Building the Kantorovich potential of seven electrons on 13 sites of a face-centred cubic lattice

A finite lattice model has seven electrons, at most one per site. With coordinates in units of 1/√2, the sites are A (3,0,0), B (2,1,0), C (3,2,0), D (1,1,1), E (3,1,1), F (2,2,1), G (4,2,1), H (1,3,1), J (3,3,1), K (2,1,2), L (1,2,2), M (3,2,2), P (0,2,3). The screened pair energy 200 exp(−r/5)/r is rounded to w = 164, 107, 82, 67, 57, 50, 45, 37, 34, 31 at squared distances r² = 1, 2, 3, 4, 5, 6, 7, 9, 10, 11. The mean occupations are ρ = A 0.2, B 0.6, C 0.6, D 0.6, E 0.8, F 0.8, G 0.4, H 0.4, J 0.4, K 0.8, L 0.6, M 0.6, P 0.2. A plan is a mixture of configurations (lists of occupied sites) with these means, and V is the least mean repulsion of any plan. No quantum state with these occupations has less.

The pair energies are
    B   C   D   E   F   G   H   J   K   L   M   P
A 164 107  82 164  82  82  45  57  82  50  67  31
B     164 164 164 164  82  82  82 107  82  82  45
C          82 164 164 164  82 164  82  67 107  37
D             107 164  57 107  67 164 164  82  82
E                 164 164  67 107 164  82 164  45
F                     107 164 164 164 164 164  67
G                          57 164  82  57 164  34
H                             107  82 164  82  82
J                                  82  82 164  45
K                                     164 164  82
L                                         107 164
M                                              57

Given any potential u on the sites, call a configuration's repulsion minus its sum of u its net energy. If c is the lowest of the 1716 net energies, averaging gives V ≥ c + Σ u_i ρ_i. Start from the Hartree potential Σ_{j≠i} w_ij ρ_j, rounded: u = A 624, B 783, C 773, D 768, E 848, F 958, G 708, H 652, J 747, K 802, L 744, M 809, P 457. The lowest is ADFGJKP, with c = 1941 − 624 − 768 − 958 − 708 − 747 − 802 − 457 = −3123, so V ≥ −3123 + 5471.6 = 2348.6.

If every lowest configuration has at most k electrons in a set S, but ρ(S) > k, raising u on S by δ gains δ(ρ(S) − k), until a fuller configuration ties. Each step scans many sets for an S with a large gain. It lists the configurations that are lowest, then one that ties with them soonest and its present net energy.
1. S = BDEFKM has ρ = 4.2 but gets 3 from ADFGJKP. ADEFJMP has 4 there, at 2126 − 624 − 768 − 848 − 958 − 747 − 809 − 457 = −3085, so δ = 38. Now u = (624, 821, 773, 806, 886, 996, 708, 652, 747, 840, 744, 847, 457), c = −3237, V ≥ 2394.2.
2. S = BCEFL has ρ = 3.4 but gets at most 2 from ADEFJMP, ADFGJKP. ABFGJKL has 3 there, at 2264 − 624 − 821 − 996 − 708 − 747 − 840 − 744 = −3216, so δ = 21. Now u = (624, 842, 794, 806, 907, 1017, 708, 652, 747, 840, 765, 847, 457), c = −3279, V ≥ 2423.6.
3. S = BCDEFHKL has ρ = 5.2 but gets at most 4 from ABFGJKL, ADEFJMP, BDEFJMP. BCDEHLM has 6 there, at 2366 − 842 − 794 − 806 − 907 − 652 − 765 − 847 = −3247, so δ = 32/2 = 16. Now u = (624, 858, 810, 822, 923, 1033, 708, 668, 747, 856, 781, 847, 457), c = −3343, V ≥ 2442.8.
4. S = CEFGJKM has ρ = 4.4 but gets at most 4 from ABFGJKL, BCDEHLM, BDEFJMP. BEFGJKL has 5 there, at 2592 − 858 − 923 − 1033 − 708 − 747 − 856 − 781 = −3314, so δ = 29. Now u = (624, 858, 839, 822, 952, 1062, 737, 668, 776, 885, 781, 876, 457), c = −3459, V ≥ 2454.4.
5. S = CEK has ρ = 2.2 but gets at most 2 from ABFGJKL, BDEFJMP, BEFGJKL. BCDEHKM has 3 there, at 2463 − 858 − 839 − 822 − 952 − 668 − 885 − 876 = −3437, so δ = 22. Now u = (624, 858, 861, 822, 974, 1062, 737, 668, 776, 907, 781, 876, 457), c = −3503, V ≥ 2458.8.
6. S = DGHLP has ρ = 2.2 but gets 2 from BCDEHKM, BEFGJKL. BEFGHKP has 3 there, at 2169 − 858 − 974 − 1062 − 737 − 668 − 907 − 457 = −3494, so δ = 9. Now u = (624, 858, 861, 831, 974, 1062, 746, 677, 776, 907, 790, 876, 466), c = −3521, V ≥ 2460.6.
7. S = BDFKLMP has ρ = 4.2 but gets 4 from BCDEHKM, BEFGHKP, BEFGJKL. ACDFKMP has 5 there, at 2113 − 624 − 861 − 831 − 1062 − 907 − 876 − 466 = −3514, so δ = 7. Now u = (624, 865, 861, 838, 974, 1069, 746, 677, 776, 914, 797, 883, 473), c = −3549, V ≥ 2462.
8. S = DEFHJKLMP has ρ = 5.2 but gets 5 from ACDFKMP, BCDEHKM, BEFGHKP, BEFGJKL. CDEFJKP has 6 there, at 2361 − 861 − 838 − 974 − 1069 − 776 − 914 − 473 = −3544, so δ = 5. Now u = (624, 865, 861, 843, 979, 1074, 746, 682, 781, 919, 802, 888, 478), c = −3574, V ≥ 2463.
9. S = DGHJLMP has ρ = 3.2 but gets 3 from ACDFKMP, BCDEHKM, BEFGHKP, BEFGJKL, CDEFJKP. BCDEJLM has 4 there, at 2448 − 865 − 861 − 843 − 979 − 781 − 802 − 888 = −3571, so δ = 3. Now u = (624, 865, 861, 846, 979, 1074, 749, 685, 784, 919, 805, 891, 481), c = −3583, V ≥ 2463.6.
10. S = DFHKL has ρ = 3.2 but gets at most 3 from ACDFKMP, BCDEHKM, BCDEJLM, BEFGHKP, BEFGJKL, CDEFHMP, CDEFJKP. ACDFHKM has 4 there, at 2319 − 624 − 861 − 846 − 1074 − 685 − 919 − 891 = −3581, so δ = 2. Now u = (624, 865, 861, 848, 979, 1076, 749, 687, 784, 921, 807, 891, 481), c = −3589, V ≥ 2464.
11. S = CL has ρ = 1.2 but gets at most 1 from ACDFHKM, ACDFKMP, BCDEHKM, BEFGHKP, BEFGJKL, CDEFHMP, CDEFJKP. ACDEFLM has 2 there, at 2498 − 624 − 861 − 848 − 979 − 1076 − 807 − 891 = −3588, so δ = 1. Now u = (624, 865, 862, 848, 979, 1076, 749, 687, 784, 921, 808, 891, 481), c = −3590, V ≥ 2464.2.

No set is short now, yet the lowest configurations still can't be mixed into ρ. Maximizing over all potentials at once, a linear program, gives u = (607, 865, 838, 867, 964, 1078, 726, 688, 766, 924, 827, 875, 482), c = −3558 and V ≥ 2467.8. Its lowest configurations do yield a plan, which attains that bound:
probability | configuration | repulsion | sum of u
0.4 | BEFGJKL | 2592 | 6150
0.2 | ACDFHKM | 2319 | 5877
0.2 | BCDEHLM | 2366 | 5924
0.2 | CDEFKMP | 2470 | 6028
Hence V = 0.4·2592 + 0.2·2319 + 0.2·2366 + 0.2·2470 = 2467.8, which is 268.32 below the mean field, Σ_{i<j} w_ij ρ_i ρ_j = 2736.12. Relative to that 268.32, the gap was 44% initially, 9.3% after step 3, 2.7% after step 6, 1.6% after step 9 and 1.3% after step 11.

Other starting points would have given:
trial potential | u, rounded | lowest | V ≥ | gap
zero | 0, 0, 0, 0, 0, 0, 0, 0, 0, 0, 0, 0, 0 | ADGHJKP | 1673 | 296%
the Fermi–Amaldi potential, 6/7 of Σ_{j≠i} w_ij ρ_j | 535, 671, 662, 659, 727, 821, 607, 559, 640, 688, 638, 694, 392 | ACDGHMP | 2273 | 73%
the potential of ρ less the one unit of charge nearest the site (its own first) | 493, 718, 707, 703, 815, 925, 610, 553, 648, 769, 678, 744, 342 | ABFGJKL | 2451.6 | 6.0%